Weighted clusters for the spin-1 Heisenberg model in a field on the maple-leaf lattice, J = (0.5, 0.4, 1), h = 2.5

Spins 1 sit on the infinite maple-leaf lattice (3⁴.6). Its 2D cell has six sites (A1 to A6), and A4(0,−1) is A4 shifted by (0,−1) cells. Each cell's 15 bonds form three symmetry classes:
class 1, J₁ = 0.5: A1–A2, A1–A5, A2–A5, A3–A4, A3–A6, A4–A6 (making triangles)
class 2, J₂ = 0.4: A1–A4(0,−1), A2–A6, A3–A5(−1,0) (making dimers)
class 3, J₃ = 1: A1–A3(1,0), A1–A6(0,−1), A2–A3, A2–A4(0,−1), A4–A5(−1,0), A5–A6 (making hexagons)
H = Σ J Sᵢ·Sⱼ − h Σ Sᶻᵢ counts each bond once, with h = 2.5 and ħ = 1. Bound the ground-state energy per site, e.

Bounds are rounded outwards (lower ones down, upper ones up), and a tiny safety margin can shift even round values. Unless stated otherwise, gaps and percentages come from the printed numbers.

Let c₁, c₂, c₃ be the means of ⟨S·S⟩ over each class and m that of ⟨Sᶻ⟩ over the sites. Then e = 0.5 c₁ + 0.2 c₂ + c₃ − 2.5 m. Let each bond take the field (25/34)|J| from each end. One bond has S·S = −2, −1, 1 at total spin 0, 1, 2, and its lowest levels there are −1, −59/68, −4/17 in class 1; −0.8, −59/85, −16/85 in class 2; −2, −59/34, −8/17 in class 3. Term by term, e ≥ −1 − (1/2) × 0.8 − 2 = −3.4000.

Any state bounds e from above. These repeat a unit along the given cell vectors, perhaps with commuting or disjoint gates on top, so that interval arithmetic can evaluate them on the infinite lattice.
optimized unit | repeated by | e ≤
18 unentangled spins | (1,2) (1,−1) | −1.7116
18 spins with 45 commuting gates exp(−iθSᶻSᶻ), one a bond, in local axes | (1,2) (1,−1) | −1.8760
three 6-site clusters | (1,2) (1,−1) | −1.8973
three 6-site clusters joined by six 3-site gates | (1,2) (1,−1) | −1.9179

For Anderson's cluster bound, spread one cell's total couplings, 3 for c₁, 1.2 for c₂, 6 for c₃ and −15 for m, over the matching terms in a cluster, to make an operator W. Averaged over its symmetry copies, ⟨W⟩ = 6e in the ground state, so e ≥ λ/6 for its lowest eigenvalue λ. The weights can be tuned, and other terms added with weights that cancel over equivalent places, since neither changes that average. These are five of 32 clusters tried with tuned weights, each the best trade-off of bound and simplicity in its size range, except III, picked as a weaker contrast:
I, A1 with three of its five neighbours: A1, A3(1,0), A5, A6(0,−1)
II, A1 with four of its five neighbours: A1, A3(1,0), A5, A2, A6(0,−1)
III, a class-1 triangle with three of its six neighbours: A1, A2, A5, A6, A3(1,0), A4(0,−1)
IV, A1 with its five neighbours and one further site: A1, A3(1,0), A5, A2, A4(0,−1), A6(0,−1), A5(0,−1)
V, A1 with its five neighbours and two further sites: A1, A3(1,0), A5, A2, A4(0,−1), A6(0,−1), A4(1,0), A2(1,0)

The table has certified lower bounds on e, with the number of free weights in brackets. The gap is from a row's best bound to the best trial state's energy, relative to that energy's magnitude, 1.9179.
cluster | sites | bonds by class | equal weights | tuned weights | added one- and two-site terms | added three-site terms | gap | seconds
I | 4 | 1+1+2 | −3.0501 | −2.2257 (4) | −2.2130 (13) | none free | 15% | 0.3
II | 5 | 3+1+2 | −2.9005 | −2.1210 (7) | −2.1009 (28) | −2.0954 (36) | 9.3% | 0.6
III | 6 | 3+3+3 | −2.3065 | −2.2233 (1) | −2.2163 (3) | none free | 16% | 0.4
IV | 7 | 4+2+4 | −2.3946 | −2.0405 (13) | −2.0116 (72) | −1.9999 (192) | 4.3% | 33
V | 8 | 5+2+5 | −2.2298 | −2.0385 (16) | not run | not run | 6.3% | 3
On IV, tuned weights close 74% of the gap from −2.3946, added one- and two-site terms 6.1% and added three-site terms 2.5%. The 5 sites of II beat the 6 of III by 0.1209.

Number the sites of IV from 1 to 7. Each row's terms share its weight evenly.
for | terms | equal weight | mean in a ground state of that W | tuned weight
c₁ | 1–3 | 0.75 | −0.119 | 0.92
c₁ | 1–4 | 0.75 | −0.983 | 0.83
c₁ | 3–4 | 0.75 | −0.207 | 0.38
c₁ | 5–6 | 0.75 | −0.640 | 0.87
c₂ | 1–5 | 0.6 | 0.407 | 0.9
c₂ | 2–3 | 0.6 | 0.561 | 0.3
c₃ | 1–2 | 1.5 | −1.293 | 1.52
c₃ | 1–6 | 1.5 | −1.367 | 2.9
c₃ | 4–5 | 1.5 | −1.122 | 0.36
c₃ | 6–7 | 1.5 | −0.924 | 1.22
m | 1 | −15/7 | −0.226 | −5.61
m | 2 | −15/7 | 0.690 | −1.26
m | 3 | −15/7 | 0.952 | −0.72
m | 4 | −15/7 | 0.165 | −0.99
m | 5 | −15/7 | 0.584 | −1.02
m | 6 | −15/7 | 0.162 | −4.41
m | 7 | −15/7 | 0.674 | −0.99
Equal weights let m be −0.226 on site 1 but 0.952 on the equivalent site 3. Tuning gives these two terms the weights −5.6 and −0.72, and both means become 0.342 in a mixture of the tuned W's lowest states. For total Sᶻ = −1, 0, 1, 2, 3, W's lowest levels are −11.5908, −12.1070, −12.2439, −12.2427, −12.2434, and no other sector goes below the least of them. With these rounded weights, interval Cholesky factorization proves W ≥ −12.2439, so e ≥ −2.0407. The table's −2.0405 comes from a separate certificate, with the weights tuned to seven decimals.

That optimum still tells apart operators that the lattice makes equivalent. Added terms equalize the sets (a), (b) and (c) in turn, each the best of up to four tried, using ten of the 59 further free weights.
set | added terms | mean just before its turn | weight
(a) | (Sᶻ₁)² | 0.612 | 0.77
(a) | (Sᶻ₂)² | 0.535 | −0.444
(a) | (Sᶻ₃)² | 0.794 | 0.049
(a) | (Sᶻ₄)² | 0.619 | 0.048
(a) | (Sᶻ₅)² | 0.545 | −0.141
(a) | (Sᶻ₆)² | 0.600 | 0.134
(a) | (Sᶻ₇)² | 0.472 | −0.416
(b) | Sᶻ₁Sᶻ₃ | 0.053 | 0.472
(b) | Sᶻ₁Sᶻ₄ | 0.063 | 0.429
(b) | Sᶻ₃Sᶻ₄ | −0.087 | −0.34
(b) | Sᶻ₅Sᶻ₆ | 0.022 | −0.561
(c) | SˣSˣ + SʸSʸ on 3–6 | 0.204 | −0.196
(c) | SˣSˣ + SʸSʸ on 5–7 | 0.432 | 0.196
The 17 earlier weights are now 0.696, 0.705, 0.444, 1.155, 0.927, 0.273, 1.577, 2.841, 0.296, 1.286, −5.91, −1.221, −0.726, −0.893, −0.864, −4.41, −0.976. With this rounding, W ≥ −12.1162, so e ≥ −2.0194, a gain of 0.0213. With unrounded weights, the three steps bring 51%, 32% and 17% of the gain. The table's −2.0116 comes from a separate certificate, with all 72 free weights tuned to seven decimals.

The best lower bound is the table's entry for IV with added three-site terms, whose certificate isn't printed. So −1.9999 ≤ e ≤ −1.9179, which is 0.2063 to 0.2883 below the unentangled state's −1.7116.
uncertified mean | optimum of cluster IV | best trial state | difference × coefficient in e
c₁ | −0.3494 | −0.2634 | 0.0430
c₂ | 0.3138 | 0.3764 | 0.0125
c₃ | −1.0159 | −0.9540 | 0.0619
m | 0.3488 | 0.3630 | −0.0355
The last column adds up to 0.0819, which differs from cluster IV's gap of 0.0820 owing to rounding.

Retuning cluster IV, without added terms, at other values of h gives these bounds, beside its uncertified means:
h | e ≥ | c₁ | c₂ | c₃ | m
1 | −1.6987 | −0.56 | 0.30 | −1.35 | 0.12
1.5 | −1.7763 | −0.53 | 0.29 | −1.29 | 0.19
2 | −1.8864 | −0.49 | 0.31 | −1.18 | 0.26
3 | −2.2288 | −0.32 | 0.38 | −0.89 | 0.42
3.5 | −2.4649 | −0.16 | 0.46 | −0.65 | 0.52
4.5 | −3.0616 | 0.22 | 0.63 | −0.09 | 0.71
Used as a trial state at another h, the original ground state has energy e + (−m)(h − 2.5), which can't be below that row's bound. Since e ≤ −1.9179, h = 3.5 gives m ≤ (−2.4649 + 1.9179)/(−1) ≤ 0.547 and h = 1 gives m ≥ (−1.6987 + 1.9179)/1.5 ≥ 0.146.